He⁺ beside a point charge of −1 at a separation of 2: finding a lower bound with a short, complete proof

An electron moves around two fixed point charges on the z axis: A, of charge 2, at z = −1, and B, of charge −1, at z = 1. Its distances are a from A and b from B. E is the ground-state energy. In atomic units, without the constant Coulomb energy between A and B,
  H = −∇²/2 + V, with V = 1/b − 2/a.
A large variational calculation gives E ≈ −1.50936 (computed), and the continuum starts at 0. The task is to prove a lower bound without a basis set, and to find an upper bound.

Use the prolate spheroidal coordinates λ = (a + b)/2 and μ = (a − b)/2, and let p = λ² − μ², so that λ ≥ 1, −1 ≤ μ ≤ 1 and V = 3μ/p − λ/p. The lowest state is unique and has no nodes, so it is a function of λ and μ. With Δ = ∇²,
  |∇λ|² = (λ² − 1)/p, |∇μ|² = (1 − μ²)/p, ∇λ·∇μ = 0, Δλ = 2λ/p, Δμ = −2μ/p.

The local energy of φ = exp(−S) is
  W = Hφ/φ = V + ΔS/2 − |∇S|²/2.
For any state ψ of this form, integration by parts gives ⟨ψ|H − W|ψ⟩ = ∫|∇ψ − ψ∇φ/φ|²/2 ≥ 0, so E ≥ inf W (Barta's inequality). Here S must be finite inside the region. It may have cusps, but no kink across a surface, which would add a delta function to W. To be checked by hand, the proof must be short, so allow at most 20 terms in the numerator of W minus a constant, as one fraction in λ and μ. Limits are for ε → 0⁺. Proved bounds are rounded outwards, the window comes from the printed bounds, and its percentage is rounded up.

A beam search adds simple terms to S one at a time, within that limit, with constants sized from the variational calculation. At each step it keeps up to three forms of S, judged by their gap to the computed E and the length of the numerator, and in all it tries about 90. The steps below retrace the winning form, and show in hindsight that all but the last fall short of the final bound. Each new term is compared with others that are picked afterwards, from those that do clearly worse, or from the best few of those that are too long for the search.

Start with S = αλ + βμ, for which
  W = −α²(λ² − 1)/(2p) − β²(1 − μ²)/(2p) + (α − 1)λ/p + (3 − β)μ/p.
A search over simple configurations finds a few that bound inf W from above.
  At λ = 1, μ = ε − 1 (at A), εW tends to C₁ = α/2 + β/2 − 2, which must not be negative.
  At λ = 1/ε + 1, μ = 0 (far away, in the midplane), W tends to W₁ = −α²/2.
  At λ = 1, μ = −0.5 (between A and B, 0.50 from A), W is W₂ = −β²/2 + 4α/3 + 2β/3 − 10/3.
So inf W ≤ 3W₁/5 + 2W₂/5 + 5C₁/4 = −3α²/10 − β²/5 + 139α/120 + 107β/120 − 23/6 = −59491/34560 − (72α − 139)²/17280 − (48β − 107)²/11520. Whatever the coefficients, that is at most −1.72.

Some candidates for a term γf, with all the coefficients optimized (computed):
  f | terms in the numerator | best γ | inf W
  ln(1 + λ² − μ²) | 22 | 0.14 | −1.630
  1/(2 − μ) | 17 | 1.6 | −1.733
  μ²/(3 + λ) | 24 | 0.23 | −1.749
  ln(λ) | 7 | 0.21 | −1.559
  μ⁴ | 10 | 0.011 | −1.748
Another candidate within the limit, λ/(3 + λ), does better at this step. But the winning form has f = ln(λ), for which Δf = (1/λ² + 1)/p, so that S = αλ + βμ + γ ln(λ) and
  W = −γ(λ² − 1)/(2λ²p) + γ/p − β²(1 − μ²)/(2p) + (α − 1)λ/p + (3 − β)μ/p − (γ/λ + α)²(λ² − 1)/(2p).
A search over simple configurations finds a few that bound inf W from above.
  At λ = 1, μ = ε − 1 (at A), εW tends to C₁ = α/2 + β/2 + γ/2 − 2, which must not be negative.
  At λ = 1.25, μ = −0.75 (0.50 from A), W is W₁ = −9α²/32 − 9αγ/20 − 7β²/32 − 9γ²/50 + 5α/4 + 3β/4 + 41γ/50 − 7/2.
  At λ = 1/ε + 1, μ = 1 (far away, on the axis, on the side of B), W tends to W₂ = −α²/2.
So inf W ≤ 9W₁/10 + W₂/10 + 2C₁/13 = −97α²/320 − 81αγ/200 − 63β²/320 − 81γ²/500 + 125α/104 + 391β/520 + 5297γ/6500 − 899/260, which is concave. Whatever the coefficients, that is at most −1.546.

Some candidates for a term δf, with all the coefficients optimized (computed):
  f | terms in the numerator | best δ | inf W
  μ/(3 + λ) | 20 | 1.4 | −1.553
  μ² | 9 | 0.073 | −1.534
  μ²/(0.5 + μ²) | 31 | −0.11 | −1.540
  μ⁴/λ² | 17 | 0.012 | −1.547
  λμ | 11 | no gain (meaning under about 1% of what is left to gain)
The winning form has f = μ², for which Δf = 2(1 − 3μ²)/p, so that S = αλ + βμ + γ ln(λ) + δμ² and
  W = −γ(λ² − 1)/(2λ²p) + δ(1 − μ²)/p + γ/p + (α − 1)λ/p + (3 − β)μ/p − 2δμ²/p − (γ/λ + α)²(λ² − 1)/(2p) − (1 − μ²)(β + 2δμ)²/(2p).
A search over simple configurations finds a few that bound inf W from above.
  At λ = 1.25, μ = −0.75 (0.50 from A), W is W₁ = −9α²/32 − 9αγ/20 − 7β²/32 + 21βδ/32 − 9γ²/50 − 63δ²/128 + 5α/4 + 3β/4 + 41γ/50 − 11δ/16 − 7/2.
  At λ = 1.25, μ = −0.5 (0.75 from A), W is W₂ = −3α²/14 − 12αγ/35 − 2β²/7 + 4βδ/7 − 24γ²/175 − 2δ²/7 + 20α/21 + 8β/21 + 328γ/525 + 4δ/21 − 44/21.
  At λ = 1/ε + 1, μ = 0 (far away, in the midplane), W tends to W₃ = −α²/2.
  At λ = 1.25, μ = −1 (on the axis, 0.25 from A), W is W₄ = −α²/2 − 4αγ/5 − 8γ²/25 + 20α/9 + 16β/9 + 328γ/225 − 32δ/9 − 68/9.
So inf W ≤ 29W₁/100 + 19W₂/50 + 3W₃/25 + 21W₄/100 = −7347α²/22400 − 6003αγ/14000 − 3853β²/22400 + 9127βδ/22400 − 6003γ²/35000 − 22517δ²/89600 + 667α/560 + 6179β/8400 + 27347γ/35000 − 1957δ/2240 − 4757/1400, which is concave. Whatever the coefficients, that is at most −1.529.

Some candidates for a term ηf, with all the coefficients optimized (computed):
  f | terms in the numerator | best η | inf W
  ln(5 + λ − μ) | 27 | 0.76 | −1.5231
  μ⁴/λ² | 20 | −0.0051 | −1.5335
  1/λ² | 12 | 0.034 | −1.5206
  λ² | 11 | no gain
The winning form has f = 1/λ², for which Δf = 2(1/λ² − 3/λ⁴)/p, so that S = αλ + βμ + γ ln(λ) + δμ² + η/λ².
The optimum has α ≈ 1.74, β ≈ 2.21, γ ≈ 0.266, δ ≈ 0.0742 and η ≈ 0.0337. To leave room to round the coefficients, aim for E ≥ −1.522. No short proof of that is found, so settle for E ≥ −1.525.

Round the coefficients to fractions one at a time, optimizing the rest again. Repeat with larger denominators, and keep the shortest proof found. With S = 1.745λ + 2.2075μ + 0.27 ln(λ) + 0.075μ² + 0.035/λ²,
  p(V + 1.525) = 1.525λ² − λ + 3μ − 1.525μ²
  pΔS/2 = −0.105/λ⁴ + 0.17/λ² + 0.135 + 1.745λ + 0.075 − 2.2075μ − 0.225μ²
  p|∇S|²/2 = 0.5(λ² − 1)(−0.07/λ³ + 0.27/λ + 1.745)² + 0.5(1 − μ²)(2.2075 + 0.15μ)²
The variables separate, as p(W + 1.525) = F + G with
  F = −0.105/λ⁴ + 0.17/λ² + 0.135 + 0.745λ + 1.525λ² − 0.5(λ² − 1)(−0.07/λ³ + 0.27/λ + 1.745)²
  G = 0.075 + 0.7925μ − 1.75μ² − 0.5(1 − μ²)(2.2075 + 0.15μ)²
Numerically, F is lowest near λ = 1.00, at 2.4700, and G near μ = −1.00, at −2.4675. As p > 0, it is enough to prove F ≥ 2.469 and G ≥ −2.469.
Clearing the denominators of F,
  N = 80000λ⁶(F − 2.469) = 196 − 10108λ² − 9772λ³ + 18028λ⁴ + 47464λ⁵ − 67835λ⁶ + 21908λ⁷ + 199λ⁸
Put λ = 1 + w, with w ≥ 0. Then
  N = 80 + 7838w − 8501w² − 41796w³ + 18533w⁴ + 111666w⁵ + 91093w⁶ + 23500w⁷ + 199w⁸
Rounding each coefficient down gives N ≥ 10Q, where
  Q = 8 + 780w − 860w² − 4200w³ + 1800w⁴ + 11000w⁵ + 9100w⁶ + 2300w⁷ + 19w⁸
    Its terms come closest to cancelling near w = 0.41, so try simple squares, including some that are small there, and choose among them by linear programming:
    = 400w(1 − 5w²)² + 300w(1 − 2w)² + 70w²(2 − 5w)² + 8 + 80w + 60w² + 50w⁴ + 1000w⁵ + 9100w⁶ + 2300w⁷ + 19w⁸
Clearing the denominators of G,
  M = 320000(2.469 + G) = 34391 + 147640μ + 216089μ² + 105960μ³ + 3600μ⁴
Put μ = 1 − 2v, with 0 ≤ v ≤ 1. Then
  M = 507680 − 1824196v + 2222276v² − 962880v³ + 57600v⁴ = 15500(1 − v²)(3 − 4v)² + 4690(1 − v²)(2 − 3v)² + 396(2 − 3v)² + 347791(1 − v)⁴ + 45 + 16v² + 4v³ + 19v⁴
In the final forms, every term is a product of squares and of factors that are nonnegative in the allowed ranges, so W ≥ −1.525 everywhere, and E ≥ −1.525.

For an upper bound, try ψ = P exp(−S), with S = αλ and P a polynomial. With the parameters optimized (computed), a constant polynomial gives −0.3614. Add up to three more terms, one at a time, for as long as each closes at least 5% of the gap to the computed E and leaves the working short.
For the first of them, 10 candidates are tried. The best, and a few of those that do clearly worse, would give:
  λ²: −0.3615
  μ: −1.1301
  λ²μ²: −0.3618
Keep μ.
The other nine are tried for the next term, and are listed in the same way:
  λμ²: −1.4099
  λ³: −1.1301
  λ: −1.1301
  μ³: −1.1337
  μ²: −1.4393
Keep μ².
The other eight are tried for the next term, and are listed in the same way:
  λμ: −1.4393
  μ³: −1.5026
  λμ²: −1.4393
Keep μ³.

Take S = 15λ/8 and P = 6 − 15μ + 21μ² − 13μ³. By the variational principle E ≤ ⟨WP² + |∇P|²/2⟩/⟨P²⟩, where ⟨X⟩ is the mean of X with weight exp(−2S). Here
  W = V + ΔS/2 − |∇S|²/2 = (225 + 112λ + 384μ − 225λ²)/(128p)
  P² = 36 − 180μ + 477μ² − 786μ³ + 831μ⁴ − 546μ⁵ + 169μ⁶
  |∇P|²/2 = 9(25 − 140μ + 301μ² − 224μ³ − 157μ⁴ + 364μ⁵ − 169μ⁶)/(2p)
The volume element is proportional to λ² − μ², with μ from −1 to 1 and λ from 1 to ∞. Every integrand is then a polynomial times exp(−kλ), and the integrals Aₙ of λⁿ exp(−kλ) obey Aₙ = A₀ + nAₙ₋₁/k.
With the exact means, ⟨P²⟩ ≈ 298.588 and ⟨WP² + |∇P|²/2⟩ ≈ −448.547, which proves E ≤ −1.5022.

Together, −1.525 ≤ E ≤ −1.5022, a window of 0.0228. The continuum starts at 0, so the state is bound, and the window is at most 1.6% of its binding energy.